Weighted cluster bounds for the Hubbard model on the tetrahelix at n = 1

Spin-½ electrons move on an infinite one-dimensional lattice. The bonds are of three types:
  α (first neighbours): j–(j+1), with t = 1
  β (second neighbours): j–(j+2), with t = 1
  γ (third neighbours): j–(j+3), with t = 0.5
Each site has six bonds.

  H = −Σ_bonds t T_ij + Σ_sites U d_i,

with T_ij = Σ_σ (c†_iσ c_jσ + h.c.), n_i = n_i↑ + n_i↓ and d_i = n_i↑ n_i↓. Here U = 5. There is n = 1 electron per site, and e is the ground-state energy per site. How well do clusters of 2 to 8 sites, and stars, bound e from below?

Bounds are rounded outwards (lower ones down, upper ones up), and levels are rounded down unless marked “about”. Unless stated otherwise, gaps and percentages come from the printed numbers.

Single bonds. Sharing each site's terms equally among its bonds writes H as a sum of two-site operators h.
  α, 1 per cell: h = −T_12 + (5/6)(d_1 + d_2). With N = 0 to 4 electrons the lowest levels are 0, −1, 5/12 − (1/12)√601 ≥ −1.6263, −1/6 and 5/3.
  β, 1 per cell: the same h as α.
  γ, 1 per cell: h = −0.5 T_12 + (5/6)(d_1 + d_2). The levels are 0, −0.5, −2/3, 1/3 and 5/3.
The minima add, so e ≥ −1.6263 − 1.6263 − 0.6667 = −3.9193.

Stars. Give each site its own terms, with μ = 2.5, and half of each of its bonds. Its neighbours then enter through a single orbital 2, with hopping ½√(Σt²).
  Σt² = 4 × 1² + 2 × 0.5², so h = −√1.125 T_12 + 5 d_1 − 2.5 n_1, with lowest levels 0, −1.25 − 0.25√43 ≥ −2.8894, −1.25 − 0.25√97 ≥ −3.7123, −1.25 − 0.25√43 ≥ −2.8894 and 0 for N = 0 to 4.
So e ≥ −3.7123 + 2.5 = −1.2123.

Upper bounds come from trial states. Uncorrelated sites, filled at random so as to minimize just the on-site terms, have energy 0. A Hartree–Fock state in a quadrupled cell (local spins up to 0.42, hardly any net spin) gives e ≤ −0.5421. Matrix-product states of bond dimension 16, 40 and 100 give e ≤ −0.5906, −0.6090 and −0.6131. A gap is the distance from a lower bound to −0.6131, relative to the energy 0.6131 gained over the uncorrelated sites.

Anderson's clusters. Averaging a ground state over the lattice's symmetries keeps its energy and gives equivalent terms equal means. So if a cluster operator h has the same total coefficient, for each type of term, as one cell of H − μ Σ n_i, then e − μ = ⟨h⟩, which is at least the lowest level λ of h over all sectors of particle number and Sᶻ. Each bound has its own best μ, and a cluster's means refer to a mixture of the lowest states of h with the right density. The table gives the lower bound on e when each total is shared equally, and when the shares are optimized.
row | sites | shape | bonds | largest sector | equal weights | optimized | gap | seconds
(a) | 0 1 3 | triangle | 1α 1β 1γ | 9 | −1.9803 | −1.8403 | 200% | <0.1
(b) | 0 1 2 3 | complete graph | 3α 2β 1γ | 36 | −1.2271 | −1.2046 | 96% | <0.1
(c) | 0 1 2 3 4 | seven triangles | 4α 3β 2γ | 100 | −0.9344 | −0.8963 | 46% | 0.2
(d) | 0 1 2 3 4 5 | ten triangles | 5α 4β 3γ | 400 | −0.8786 | −0.7743 | 26% | 0.7
(e) | 0 1 2 3 4 5 6 | 13 triangles | 6α 5β 4γ | 1225 | −0.8196 | −0.7307 | 19% | 2
(f) | 0 1 2 3 4 5 6 7 | 16 triangles | 7α 6β 5γ | 4900 | −0.7922 | −0.6964 | 14% | 16
Optimized, (d) with 6 sites beats every equal-weight row.

Number the sites as listed, from 1. Row (a) has bonds α 12, β 23, γ 13. Its optimized weights, at μ = 4.42, round to
  h = −T_12 − T_23 − 0.5 T_13 + 0.16 d_1 + 4.68 d_2 + 0.16 d_3 − 0.55 n_1 − 3.32 n_2 − 0.55 n_3.
With 0, 1, 2, … electrons the lowest levels are about 0.00, −4.00, −6.249, −6.260, −6.19, −5.88, −3.84. The proved minimum gives e ≥ −6.2603 + 4.42 = −1.8403.

Row (c) has bonds α 12 23 34 45, β 13 24 35, γ 14 25. Its optimized weights, at μ = 3.1, round to
  h = −0.47(T_12 + T_45)/2 − 0.53(T_23 + T_34)/2 − 0.72(T_13 + T_35)/2 − 0.28 T_24 − 0.5(T_14 + T_25)/2 + 1.68(d_1 + d_5)/2 + 1.57(d_2 + d_4)/2 + 1.75 d_3 − 1.14(n_1 + n_5)/2 − 1.02(n_2 + n_4)/2 − 0.94 n_3.
The levels are about 0.00, −1.69, −3.16, −3.63, −3.90, −3.998, −3.949, −3.55, −3.00, −2.32, −1.20. The proved minimum gives e ≥ −3.9976 + 3.1 = −0.8976. A separate certificate, not shown, has less rounded coefficients, and its own minimum over all particle numbers gives −0.8963.

Row (d) has bonds α 12 23 34 45 56, β 13 24 35 46, γ 14 25 36. Its optimized weights, at μ = 2.77, round to
  h = −0.16(T_12 + T_56)/2 − 0.48(T_23 + T_45)/2 − 0.36 T_34 − 0.44(T_13 + T_46)/2 − 0.56(T_24 + T_35)/2 − 0.37(T_14 + T_36)/2 − 0.13 T_25 + 0.63(d_1 + d_6)/2 + 0.78(d_2 + d_5)/2 + 3.59(d_3 + d_4)/2 − 0.31(n_1 + n_6)/2 − 0.55(n_2 + n_5)/2 − 1.91(n_3 + n_4)/2.
The levels are about 0.00, −1.66, −2.99, −3.20, −3.38, −3.508, −3.545, −3.530, −3.35, −3.07, −2.68, −1.74, −0.54. The proved minimum gives e ≥ −3.5449 + 2.77 = −0.7749. A separate certificate with less rounded coefficients gives −0.7743.

Row (e) has bonds α 12 23 34 45 56 67, β 13 24 35 46 57, γ 14 25 36 47. In its certificate, at μ = 2.85, h is the sum over rows of the coefficient times the average of the operators.
operators | equal share | mean at equal shares (uncertified) | optimized coefficient, rounded
T_ij on α bonds, total −1:
  T_12, T_67 | 1/3 | 0.36 | −0.12
  T_23, T_56 | 1/3 | 0.24 | −0.31
  T_34, T_45 | 1/3 | 0.19 | −0.57
T_ij on β bonds, total −1:
  T_13, T_57 | 2/5 | 1.24 | −0.27
  T_24, T_46 | 2/5 | 0.92 | −0.42
  T_35 | 1/5 | 0.50 | −0.31
T_ij on γ bonds, total −0.5:
  T_14, T_47 | 1/2 | 0.07 | −0.21
  T_25, T_36 | 1/2 | 0.14 | −0.29
d_i, total 5:
  d_1, d_7 | 2/7 | 0.09 | 0.29
  d_2, d_6 | 2/7 | 0.09 | 0.7
  d_3, d_5 | 2/7 | 0.10 | 2.52
  d_4 | 1/7 | 0.10 | 1.49
n_i, total −2.85:
  n_1, n_7 | 2/7 | 1.00 | −0.18
  n_2, n_6 | 2/7 | 1.02 | −0.45
  n_3, n_5 | 2/7 | 0.99 | −1.42
  n_4 | 1/7 | 1.00 | −0.8
The levels are about 0.00, −1.50, −2.77, −3.07, −3.33, −3.48, −3.567, −3.583, −3.579, −3.48, −3.35, −3.05, −2.53, −1.65, −0.70. The proved minimum gives e ≥ −3.5830 + 2.85 = −0.7330. A separate certificate with less rounded coefficients gives −0.7307. Equal weights let ⟨T_13⟩ exceed ⟨T_35⟩ by 0.74, and the optimum brings both to about 0.80.

Reweighting (e) gains 0.0889, or 43% of its gap at equal weights. By the unrounded bounds of separate runs, reweighting only T_ij gives 35% of that gain, only n_i gives 1% and only d_i gives 1%. Reweighting all but T_ij gives 8%, all but n_i gives 39% and all but d_i gives 37%.

The gap 0.1176 of (e) splits among the terms of H by the difference of their uncertified means:
term | coefficient per site | mean in the bound | in the best trial state | part of the gap
T_ij on α bonds | −1 | 0.3162 | 0.2951 | 0.021
T_ij on β bonds | −1 | 0.7974 | 0.6839 | 0.114
T_ij on γ bonds | −0.5 | 0.2147 | 0.0351 | 0.090
d_i | 5 | 0.0981 | 0.0767 | −0.107

Result: −0.6964 ≤ e ≤ −0.6131, a gap of 14%. The lower bound comes from row (f), by a separate certificate that is not shown. The best mean-field energy found, −0.5421, is too high by 0.0710 to 0.1543.